Seven quantum particles joined as a network of 14 bonds: bounds from springs

Seven distinguishable particles of mass 1 move in the two-dimensional continuum at zero total momentum. They are bonded along 12, 13, 14, 15, 16, 17, 23, 24, 25, 26, 27, 45, 46, 57, and H = Σpᵢ²/2mᵢ + Σ_bonds v(r), with ħ = 1. Bound the ground-state energy E for v = −1/√r and v = r.

Bounds are rounded outwards (lower ones down, upper ones up), and the constants in their formulas in the safe direction. Percentages come from the printed numbers.

If the kinetic energy is at least Σap², with each p conjugate to its bond, then E is at least the sum of the lowest levels e(a) of ap² + v. The naive split divides each particle's 1/2m equally among its bonds. Any springs kr²/2 on the bonds give a split that wastes nothing: if their ground state has ⟨r²⟩ = D on a bond, then a = kD²/2 and p = Σₗ⟨rₗ·r⟩pₗ/⟨r²⟩ (optimized Hall–Post). In the tables D, a and e are rounded down in turn, and sums count each bond of a row. For k = 1 the normal modes' z = ω² solve (z − 2)(z − 4)(z − 7)²(z² − 8z + 14) = 0, and are 2, 2.59, 4, 5.41, 7, 7, so Σω = ΣD ≈ 12.64.
bonds | naive a | D | a
12 | 1/12 + 1/12 = 1/6 | 0.75592 | 0.28570
13, 23 | 1/12 + 1/4 = 1/3 | 1.01924 | 0.51942
14, 15, 24, 25 | 1/12 + 1/8 = 5/24 | 0.84286 | 0.35520
16, 17, 26, 27 | 1/12 + 1/6 = 1/4 | 0.91078 | 0.41476
45 | 1/8 + 1/8 = 1/4 | 0.91580 | 0.41934
46, 57 | 1/8 + 1/6 = 7/24 | 0.95790 | 0.45878

For v = −1/√r, scaling gives e(a) ≥ −0.645655/a^(1/3). The best springs obey k ∝ 1/D^(5/4), solved by iteration (0.06 s) and rounded.
bond | naive e | e at k = 1 | tuned k | D | a | e
12 | −1.174 | −0.9804 | 1 | 0.8297 | 0.3442 | −0.9213
13 (×2) | −0.932 | −0.8033 | 0.57 | 1.3000 | 0.4816 | −0.8238
14 (×4) | −1.090 | −0.9117 | 0.87 | 0.9302 | 0.3763 | −0.8944
16 (×4) | −1.025 | −0.8658 | 0.75 | 1.0432 | 0.4080 | −0.8706
45 | −1.025 | −0.8627 | 0.77 | 1.0221 | 0.4022 | −0.8747
46 (×2) | −0.974 | −0.8372 | 0.7 | 1.1063 | 0.4283 | −0.8566
Summing over bonds gives E ≥ −14.471 (naive), −12.2341 (k = 1) and −12.2168 (tuned k). Parabolas α + 0.293 kr²/2 that touch v lie above it, so envelope theory gives Σα + Σω ≤ −14.900 + 11.015 × √0.293, and E ≤ −8.937. A Gaussian with variances sD has ⟨H⟩ ≤ 2.7537/s − 14.319/s^(1/4), so E ≤ −11.720 at s = 0.705. Write it as exp(−ρ²/4s). Any function of this hyperradius ρ sees at most −0.91790∇² − 25.936/√ρ in 12 dimensions, the operator that reproduces those terms, so E ≤ −11.815.
Thus −12.2168 ≤ E ≤ −11.815. Relative to the best upper bound, the three splits fall short by 22%, 3.5% and 3.4%, and the envelope misses by 24%. Tuning the springs closes 4% of the gap left at k = 1.

For v = r, scaling gives e(a) ≥ 1.73721 a^(1/3). The best springs obey k ∝ 1/√D, solved by iteration (0.06 s) and rounded.
bond | naive e | e at k = 1 | tuned k | D | a | e
12 | 0.956 | 1.14416 | 1 | 0.78206 | 0.30580 | 1.17039
13 (×2) | 1.204 | 1.39644 | 0.84 | 1.09982 | 0.50803 | 1.38616
14 (×4) | 1.029 | 1.23029 | 0.95 | 0.87439 | 0.36316 | 1.23941
16 (×4) | 1.094 | 1.29554 | 0.9 | 0.95686 | 0.41201 | 1.29267
45 | 1.094 | 1.30029 | 0.9 | 0.95550 | 0.41084 | 1.29144
46 (×2) | 1.152 | 1.33984 | 0.88 | 1.00965 | 0.44853 | 1.32978
Summing over bonds gives E ≥ 15.254 (naive), 18.02033 (k = 1) and 18.02203 (tuned k). Parabolas α + 1.18 kr²/2 that touch v lie above it, so envelope theory gives Σα + Σω ≤ 6.534 + 12.035 × √1.18, and E ≤ 19.608. A Gaussian with variances sD has ⟨H⟩ ≤ 3.0086/s + 17.073 √s, so E ≤ 18.090 at s = 0.499. Functions of its hyperradius see at most −1.0029∇² + 5.0322 ρ in 12 dimensions, so E ≤ 18.074.
Thus 18.02203 ≤ E ≤ 18.074. Relative to the best upper bound, the three splits fall short by 16%, 0.30% and 0.29%, and the envelope misses by 8.5%. Tuning the springs closes 3% of the gap left at k = 1.